Ising model on the hcp lattice, with J₁, J₁′, J₄, J₄′ and J₅

The infinite hcp lattice consists of the integer points (x, y, z) with x − y ≡ 0 mod 3 for even z and x − y ≡ 1 mod 3 for odd z, with metric R² = x² + xy + y² + 2z². Each site has a spin σ = ±1, and H = Σ J σᵢσⱼ, counting each pair once, with couplings labelled by symmetry class.

class | R² | example | pairs per site
1 | 3 | (0,0,0) to (1,1,0), Δz = 0 | 3
1′ | 3 | (0,0,0) to (1,0,1), Δz = ±1 | 3
4 | 9 | (0,0,0) to (2,1,1), Δz = ±1 | 6
4′ | 9 | (0,0,0) to (3,0,0), Δz = 0 | 3
5 | 11 | (0,0,0) to (1,1,2) | 6

Bound the ground-state energy per site, E₀, for (J₁, J₁′, J₄, J₄′, J₅) = (4, −1, 1, −2, −2), (8, −6, 3, 2, −1), (5, 5, −2, 2, 2) and (3, 3, −1, 1, −1).

With spatial averages C = ⟨σᵢσⱼ⟩, the energy per site is E = 3J₁C₁ + 3J₁′C₁′ + 6J₄C₄ + 3J₄′C₄′ + 6J₅C₅. An inequality that holds in every state of a small cluster can be averaged over all the cluster's symmetry images. That makes it a linear constraint on these moments in any configuration, periodic or not. Below, a, b, c, … are the values on a cluster's sites, in order, and brackets give the classes of their pairs. Each step adds a constraint that the last optimum violates, and minimizes E again. The steps were picked from a wider search, with the final certificate known.

For (4, −1, 1, −2, −2), E = 12C₁ − 3C₁′ + 6C₄ − 6C₄′ − 12C₅. Term by term, E ≥ −39 at the moments (C₁, C₁′, C₄, C₄′, C₅) = (−1, 1, −1, 1, 1).
On the triangle a (0,0,0), b (−1,2,0), c (1,1,2) [ab in class 1; ac, bc in 5], ⟨(a+b−c)²⟩ = 3 + 2C₁ − 4C₅ ≥ 1, as the sum is odd, so L₁ = 1 + C₁ − 2C₅ ≥ 0. It was −2 at the last optimum; now linear programming gives E ≥ −27 at (−1, 1, −1, 1, 0).
On the triangle a (0,0,0), b (0,3,0), c (1,0,1) [ac in 1′; bc in 4; ab in 4′], (b+c−a)² ≥ 1 gives L₂ = 1 − C₁′ + C₄ − C₄′ ≥ 0. It was −2; now E ≥ −21 at (−1, −1, −1, 1, 0).
On (0,0,0), (1,1,0), (−1,2,0) [all pairs in class 1], (a+b+c)² ≥ 1 gives L₃ = 1 + 3C₁ ≥ 0. It was −2; now E ≥ −17 at (−1/3, −1, −1, 1, 1/3).
On (0,0,0), (−1,2,0), (2,1,1) [ab in 1; ac, bc in 4], (a+b+c)² ≥ 1 gives L₄ = 1 + C₁ + 2C₄ ≥ 0. It was −4/3; now E ≥ −15 at (−1/3, −1/3, −1/3, 1, 1/3).
On a (0,0,0), b (1,1,0), c (0,3,0), d (1,0,1), e (−1,1,1), f (0,2,1) [ab, bc, de, df, ef in 1; ad, ae, bd, bf, cf in 1′; af, be in a further class 2, with R² = 6; cd, ce in 4; ac in 4′], ⟨(b+2c+d+e+f−a)²⟩ = 9 + 8C₁ + 4C₁′ + 8C₄ − 4C₄′ ≥ 1, so L₅ = 2 + 2C₁ + C₁′ + 2C₄ − C₄′ ≥ 0. It was −2/3; now E ≥ −43/3 at (−1/3, −1/9, −1/9, 1, 1/3).
The certificate is E + 43/3 = 6L₁ + 4L₂ + (4/3)L₃ + L₅ + (1 − C₄′), in which no term is negative. From above, a search of periodic cells suggests σ = −1 only where 2x − z ≡ 0, 1, 4 mod 6 (6-site cell). Per cell 12 of 18, 10 of 18, 20 of 36, 0 of 18 and 12 of 36 pairs are antiparallel, which matches the optimum, so E₀ = −43/3.
Relative to the ordering energy (a uniformly random configuration’s energy minus this one’s), 43/3, the gap went 172%, 88%, 47%, 19%, 4.7%, 0, and dropping one constraint reopens it to 56% (L₁), 33% (L₂), 19% (L₃) or 4.7% (L₅). For general couplings the multipliers are −3J₅ on L₁, 2J₄ − 2J₁′ on L₂, (3J₁ − 2J₁′ − 4J₄ + 3J₅)/3 on L₃, J₁′ + 2J₄ on L₅ and J₁′ − 4J₄ − 3J₄′ on (1 − C₄′). Varying J₄ alone, the proof holds for 1/2 ≤ J₄ ≤ 5/4. Below 1/2 the structure is beaten by σ = +1 only where x + z ≡ 0 mod 3 (6-site cell), with moments (−1/3, 1/9, 1/9, 1, 1/3).

For (8, −6, 3, 2, −1), E = 24C₁ − 18C₁′ + 18C₄ + 6C₄′ − 6C₅. With L₁ to L₅, E ≥ −40 at (−1/3, 1, −1/3, −1, 1/3).
On (0,0,0), (1,1,0), (1,0,1) [ab in 1; ac, bc in 1′], (a+b−c)² ≥ 1 gives L₆ = 1 + C₁ − 2C₁′ ≥ 0. It was −4/3; now E ≥ −28 at (−1/3, 1/3, −1/3, −1, 1/3).
On (0,0,0), (3,0,0), (0,3,0) [all pairs in class 4′], (a+b+c)² ≥ 1 gives L₇ = 1 + 3C₄′ ≥ 0. It was −2; now E ≥ −24 at (−1/3, 1/3, −1/3, −1/3, 1/3).
On a (0,2,−1), b (2,−1,0), c (0,0,0), d (3,0,0), e (1,0,1) [bc, bd in 1; be, ce in 1′; ac, de in 2; ab, ad in 4; cd in 4′; ae in 5], ⟨(a+b+c+d−e)²⟩ = 5 + 4C₁ − 4C₁′ + 4C₄ + 2C₄′ − 2C₅ ≥ 1, so L₈ = 2 + 2C₁ − 2C₁′ + 2C₄ + C₄′ − C₅ ≥ 0. It was −2/3; now E ≥ −20 at (−1/3, 1/3, −1/3, −1/3, −1/3).
On a (0,2,−1), b (2,−1,0), c (0,0,0), d (3,0,0), e (1,1,0), f (1,0,1) [bc, bd, be, ce, de in 1; ae, bf, cf, ef in 1′; ac, df in 2; ab, ad in 4; cd in 4′; af in 5], ⟨(a+2b+c+d+e−f)²⟩ = 9 + 16C₁ − 6C₁′ + 6C₄ + 2C₄′ − 2C₅ ≥ 1, so L₉ = 4 + 8C₁ − 3C₁′ + 3C₄ + C₄′ − C₅ ≥ 0. It was −2/3; now E ≥ −96/5 at (−1/5, 2/5, −2/5, −1/3, −1/3).
On a (2,−1,0), b (0,0,0), c (3,0,0), d (1,1,0), e (1,0,1) [ab, ac, ad, bd, cd in 1; ae, be, de in 1′; ce in 2; bc in 4′], ⟨(a+b+c+d−e)²⟩ = 5 + 10C₁ − 6C₁′ + 2C₄′ − 2C₂ ≥ 1, so 2 + 5C₁ − 3C₁′ + C₄′ − C₂ ≥ 0. On a (1,0,−1), b (2,−1,0), c (0,0,0), d (2,1,1), e (0,2,1) [bc, de in 1; ab, ac in 1′; bd, ce in 2; be, cd in 4; ad, ae in 5], ⟨(b+c+d+e−a)²⟩ = 5 + 4C₁ − 4C₁′ + 4C₄ − 4C₅ + 4C₂ ≥ 1, so 1 + C₁ − C₁′ + C₄ − C₅ + C₂ ≥ 0. Adding these two cancels C₂ and leaves L₁₀ = 3 + 6C₁ − 4C₁′ + C₄ + C₄′ − C₅ ≥ 0. It was −1/5; now E ≥ −132/7 at (−1/7, 3/7, −3/7, −1/3, −1/3).
The certificate is E + 132/7 = (27/7)L₄ + (9/7)L₆ + (30/7)L₈ + (12/7)L₁₀. Take σ = −1 only where 2x − 4y + 7z ≡ 0, 1, 2, 3, 6, 11 mod 14 (14-site cell). Per cell 24 of 42, 12 of 42, 60 of 84, 24 of 42 and 48 of 84 pairs are antiparallel, and the moments are (−1/7, 3/7, −3/7, −1/7, −1/7), so E₀ = −132/7.
Relative to the ordering energy, 132/7, the gap went 112%, 48%, 27%, 6.1%, 1.8%, 0, and dropping one constraint reopens it to 11% (L₄), 4.1% (L₆), 20% (L₈) or 1.8% (L₁₀). The simpler choice of σ = −1 only where 4x − y ≡ 0, 1, 3, 4, 9, 13 mod 18 (12-site cell) has moments (−1/9, 1/3, −4/9, −1/3, −1/9), so the certificate's nonzero terms are L₆ = 2/9 and L₁₀ = 1/3, and it lies (9/7)·(2/9) + (12/7)·(1/3) = 6/7 above the lower bound.

For (5, 5, −2, 2, 2), E = 15C₁ + 15C₁′ − 12C₄ + 6C₄′ + 12C₅. With L₁ to L₁₀, E ≥ −46 at (−1/3, −1, 1, −1/3, −1).
On (0,0,0), (1,0,1), (1,1,2) [ab, bc in 1′; ac in 5], (a+b+c)² ≥ 1 gives L₁₁ = 1 + 2C₁′ + C₅ ≥ 0. It was −2; now E ≥ −31 at (−1/3, 0, 1, −1/3, −1).
On the sites of L₄, (a+b−c)² ≥ 1 gives L₁₂ = 1 + C₁ − 2C₄ ≥ 0. It was −4/3; now E ≥ −23 at (−1/3, 0, 1/3, −1/3, −1).
On (−1,2,0), (2,1,1), (0,0,2) [ab, bc in 4; ac in 5], (a−b+c)² ≥ 1 gives L₁₃ = 1 − 2C₄ + C₅ ≥ 0. It was −2/3; now E ≥ −20 at (−1/3, −1/3, 1/3, −1/3, −1/3).
On a (2,−1,0), b (0,0,0), c (3,0,0), d (−1,2,0), e (2,2,0), f (0,3,0), g (1,0,1), k (2,1,1), l (0,2,1), m (1,1,2), add these lines, whose means follow the arrows:
  3(ab + ac + bd + ce + df + ef) − (gk + gl + kl) → 15C₁
  2(ag + bg + ck + dl + ek + fl) → 12C₁′
  −2(al + bk + cl + dk + eg + fg) → −12C₄
  ad + ae + bc + bf + cf + de → 6C₄′
  2(am + bm + cm + dm + em + fm) → 12C₅
Over 2¹⁰ states the least sum is −15, so L₁₄ = 5 + 5C₁ + 4C₁′ − 4C₄ + 2C₄′ + 4C₅ ≥ 0. It was −4/3; now E ≥ −17 at (−1/3, −2/3, 1/3, −1/3, 1/3).
On the sites of L₆, (a+b+c)² ≥ 1 gives L₁₅ = 1 + C₁ + 2C₁′ ≥ 0. It was −2/3; now E ≥ −82/5 at (−1/15, −7/15, 7/15, −1/3, −1/15).
On the sites of L₈, ⟨(b+c+d+e−a)²⟩ = 5 + 4C₁ + 4C₁′ − 4C₄ + 2C₄′ − 2C₅ ≥ 1, so L₁₆ = 2 + 2C₁ + 2C₁′ − 2C₄ + C₄′ − C₅ ≥ 0. It was −4/15; now E ≥ −114/7 at (−1/7, −3/7, 3/7, −1/7, −1/7).
The certificate is E + 114/7 = (9/7)L₁₁ + (39/14)L₁₄ + (3/14)L₁₅ + (3/7)L₁₆. Take σ = −1 only where 2x − 4y + 7z ≡ 0, 1, 2, 5, 7, 8, 12 mod 14 (14-site cell). Per cell 24 of 42, 30 of 42, 24 of 84, 24 of 42 and 48 of 84 pairs are antiparallel, which matches the optimum, so E₀ = −114/7.
Relative to the ordering energy, 114/7, the gap went 182%, 90%, 41%, 23%, 4.4%, 0.70%, 0, and dropping one constraint reopens it to 6.4% (L₁₁), 23% (L₁₄), 0.29% (L₁₅) or 0.70% (L₁₆). For general couplings the multipliers are (9J₁′ + 3J₄′ + 6J₅ − 18J₁ − 18J₄)/7 on L₁₁, −3J₄ − 3J₄′ on L₁₂, (6J₁ − 3J₁′ + 6J₄ + 6J₄′ + 12J₅)/14 on L₁₄, (36J₁ + 3J₁′ + 36J₄ − 48J₄′ − 12J₅)/14 on L₁₅ and (3J₁′ + 15J₄′ − 6J₁ − 6J₄ − 12J₅)/7 on L₁₆. Varying J₄′ alone, the proof holds for 9/5 ≤ J₄′ ≤ 2. Below 9/5 the structure is beaten by σ = −1 only where y + 2z ≡ 0, 1 mod 4 (8-site cell), with moments (−1/3, −1/3, 1/3, 1/3, −1/3).

For (3, 3, −1, 1, −1), E = 9C₁ + 9C₁′ − 6C₄ + 3C₄′ − 6C₅. With L₁ to L₁₆, E ≥ −9 at (−1/3, −1/3, 1/3, 1/3, 1/3).
On a (1,0,−1), b (2,1,−1), c (0,2,−1), d (2,−1,0), e (0,0,0), f (3,0,0), g (1,1,0), k (−1,2,0), l (2,2,0), m (0,3,0), o (1,0,1), p (2,1,1), r (0,2,1), s (1,1,2), add:
  6(op + or + pr) + 3(dg + eg + fg + gk + gl + gm) + 2(de + df + ek + fl + km + lm) → 48C₁
  6(go + gp + gr + os + ps + rs) + ad + ae + bf + bl + ck + cm + do + eo + fp + kr + lp + mr → 48C₁′
  −(al + am + be + bk + cd + cf + dr + ep + fr + kp + lo + mo) → −12C₄
  dk + dl + ef + em + fm + kl → 6C₄′
  −(ap + ar + bo + br + co + cp) − 3(ds + es + fs + ks + ls + ms) → −24C₅
Over 2¹⁴ states the least sum is −30, so L₁₇ = 5 + 8C₁ + 8C₁′ − 2C₄ + C₄′ − 4C₅ ≥ 0. It was −2, but (1, −1, 1, 1, 1) still reaches −9.
On (1,0,−1), (0,0,0), (2,1,1) [ab in 1′; bc in 4; ac in 5], (a+b−c)² ≥ 1 gives L₁₈ = 1 + C₁′ − C₄ − C₅ ≥ 0. It was −2; now E ≥ −41/5 at (−1/15, −1/5, 1/3, −1/3, 7/15).
On the sites of L₁₇, add:
  2(dg + eg + fg + gk + gl + gm) + de + df + ek + fl + km + lm → 18C₁
  ad + ae + ag + bf + bg + bl + cg + ck + cm + do + eo + fp + kr + lp + mr + os + ps + rs → 18C₁′
  −(al + am + be + bk + cd + cf + dr + ep + fr + kp + lo + mo) → −12C₄
  dk + dl + ef + em + fm + kl → 6C₄′
  −(ap + ar + bo + br + co + cp) − 2(ds + es + fs + ks + ls + ms) → −18C₅
  ao + bp + cr − 3gs → 0, in a further class 3, with R² = 8
Over 2¹⁴ states the least sum is −16, so L₁₉ = 8 + 9C₁ + 9C₁′ − 6C₄ + 3C₄′ − 9C₅ ≥ 0. It was −8/5; now E ≥ −23/3 at (−1/3, −1/9, 1/3, −1/3, 1/9).
The certificate is E + 23/3 = (5/3)L₁₆ + (1/3)L₁₇ + (1/3)L₁₉. Take σ = −1 only where x + y + 3z ≡ 0, 1, 2 mod 6 (12-site cell). Per cell 16 of 36, 28 of 36, 24 of 72, 24 of 36 and 32 of 72 pairs are antiparallel, and the moments are (1/9, −5/9, 1/3, −1/3, 1/9), so E₀ = −23/3.
Relative to the ordering energy, 23/3, the gap went 17%, 17%, 7.0%, 0, and dropping one constraint reopens it to 5.1% (L₁₆), 4.3% (L₁₇) or 7.0% (L₁₉). The simpler choice of σ = +1 only where x − y ≡ 0, 4 mod 9 (6-site cell) has moments (1/9, −1/3, 5/9, −1/3, 1/9), so the certificate's nonzero terms are L₁₇ = 4/3 and L₁₉ = 2/3, and it lies (1/3)·(4/3) + (1/3)·(2/3) = 2/3 above the lower bound.

The searches whose results were kept took 3 s.